Ring puckering of 1,3-dithietane

Let x measure the puckering of the four-membered ring in 1,3-dithietane (SMILES C1SCS1), as mass-weighted distance from planarity along a relaxed path, in units of 1.7 √u Å. In cm⁻¹, on the whole line,

H = −5.83 d²/dx² + V, V = 44x² + 167.3x⁴.

V was fitted to MP2/def2-TZVP energies for |x| ≤ 1.3 (rms error 1 cm⁻¹); the rounded numbers define H. Bound the lowest even and odd levels, E₀ and E₁, and their difference δ. All claims are about this model, not about experiment.

Bounds, including derived ones and any figure marked "at most", are rounded outwards (lower ones down, upper ones up). Widths, ratios and the percentage come from the printed numbers.

V has a single minimum, at x = 0, with harmonic quantum 32.03. A tangent to V as a function of x² is an oscillator that lies under it:

V ≈ −2.827 + 87.498x² + 167.3(x² − 0.13)².

Dropping the last term gives E₀ ≥ 19.75, from −2.827 + √(5.83·87.498). That falls short of the best upper bound below by 17% of the zero-point energy, 23.77. The tangent at x² = 0.3 gives E₁ ≥ 71.98, from −15.057 + 3√(5.83·144.38).

Bazley and Fox keep part of what was dropped: R² ≥ RPR for any projector P. For that take

V = −542.052 + 646.28x² + 167.3(x² − 1.8)².

Its oscillator has states |n⟩ at −542.052 + 61.3825(2n + 1), and R = x² − 1.8 has ⟨n|R|n⟩ = 0.04749(2n + 1) − 1.8 and ⟨n + 2|R|n⟩ = 0.04749√((n + 1)(n + 2)). The rest of V is 167.3R². With P on the first N states of a given parity, only finitely many levels move. For N = 1, R|0⟩ = −1.753|0⟩ + 0.06716|2⟩, so the even block is

[33.16, −19.69; −19.69, −234.38],

with lowest eigenvalue at least −235.9; the first unmoved even level is 10.39. The smaller of the two bounds E₀, and is still below the tangent bound. Upper ends in the table are Ritz values in the same N + 1 states.

N | E₀ | E₁ | δ | width/final δ | time
1 | [−236, 25] | [−115, 83] | [−140, 319] | 8.1 | 7 ms
2 | [1, 24] | [78.1, 80.3] | [54, 80] | 0.46 | 9 ms
3 | [23.7659, 23.7730] | [80.105, 80.161] | [56.332, 56.396] | 0.0011 | 8 ms
4 | [23.7702, 23.7728] | [80.1527, 80.1603] | [56.379, 56.391] | 0.00021 | 9 ms
5 | [23.772663, 23.772706] | [80.159916, 80.159950] | [56.387210, 56.387287] | 1.4×10⁻⁶ | 10 ms
6 | [23.7727008, 23.7727031] | [80.159931, 80.159948] | [56.387227, 56.387248] | 3.7×10⁻⁷ | 9 ms

The two brackets separate at N = 2. At N = 3 the lower bound on E₀ is off by at most 0.0069 and the upper one by at most 0.00030. The last row also gives E₂ in [150.43641, 150.43649] and E₃ in [229.70156, 229.70209]. So the fundamental of 1,3-dithietane is 1.760 times the harmonic one, and the next spacing, in [70.276462, 70.276559], is provably larger than δ.

With the same V and other masses, and R chosen afresh for each:

change | kinetic coefficient | N | E₀ | δ | lower end/56.387227
D for H throughout | 4.47 | 6 | [20.2637, 20.2638] | [47.795, 47.796] | 0.848
T for H throughout | 3.67 | 6 | [18.0103, 18.0104] | [42.298, 42.299] | 0.750

Gaps and ratios use the printed bounds unless stated. Intermediate decimals and uncertified values are each rounded from full precision. The final bounds are the row N = 6, and the worked block is the row N = 1.